Onsager's bound for 57 ions in an anisotropic harmonic trap

57 classical point ions move in three dimensions, each of charge q = 1. A pair at distance r has the energy qq′/r, and the trap gives each particle (x² + 4y² + 16z²)/2. Enclose the lowest energy E₀.

Bounds are rounded outwards (lower ones down, upper ones up), and the balanced spring constants down. Gaps come from the printed bounds.

Onsager's idea is to smear each charge over a ball of radius a. By Newton's theorem that can only lower the repulsions, and it adds the self-energy 3q²/(5a). The result is a charged fluid, whose energy is convex in its density, so it can't lie below the fluid's equilibrium.

The fluid. A uniform ellipsoid with charge Q = 57 cancels the trap if its semi-axes have the product 3Q/21 = 57/7 and its depolarizing factors are 1/21, 4/21 and 16/21. The semi-axes X, Y, Z = 5.99883, 2.26206, 0.60008 balance spring constants of 0.99998, 3.99993, 15.99992, just below the true ones, which keeps the bound valid. Its energy is 0.9Q² R_F(X², Y², Z²) = 2924.1 × 0.3638266 ≈ 1063.865, with Carlson's elliptic integral.

Smearing also raises a particle's trap energy by (21/10)qa². The two costs are least at a³ = (1/7)q, when the ball has the fluid's density, and then total 0.9q²/a. So a = 0.5228, and with the unrounded a each particle costs 1.72164. Subtracting 98.133 gives E₀ ≥ 965.73.

The best of 300 numerical descents gives 965.73 ≤ E₀ ≤ 968.55. Smearing adds 3.115 to each of its second moments Σqx², which the table compares with the fluid's.
axis | fluid's edge | farthest particle | fluid's moment | crystal's | smeared crystal's
x | 6.00 | 5.07 | 410.2 | 405.3 | 408.4
y | 2.26 | 1.68 | 58.33 | 54.46 | 57.58
z | 0.60 | 0.29 | 4.105 | 1.406 | 4.521

Overlapping balls account for 10.3% of the gap (uncertified, from unrounded values): 148 pairs within 1.05, the closest at 0.79. The rest is the smeared crystal's energy above the fluid's. Relative to the correlation energy, 95.32, by which the crystal undercuts the 1063.865 of the fluid, the gap is 3.0%. Other shapes, each at its best size, do no better:
smearing | lower bound | gap
hollow spheres | 960.83 | 8.1%
Gaussian clouds | 962.40 | 6.5%

By the virial theorem the trap holds a third of E₀, so in any ground state its energy is between 321.91 and 322.85.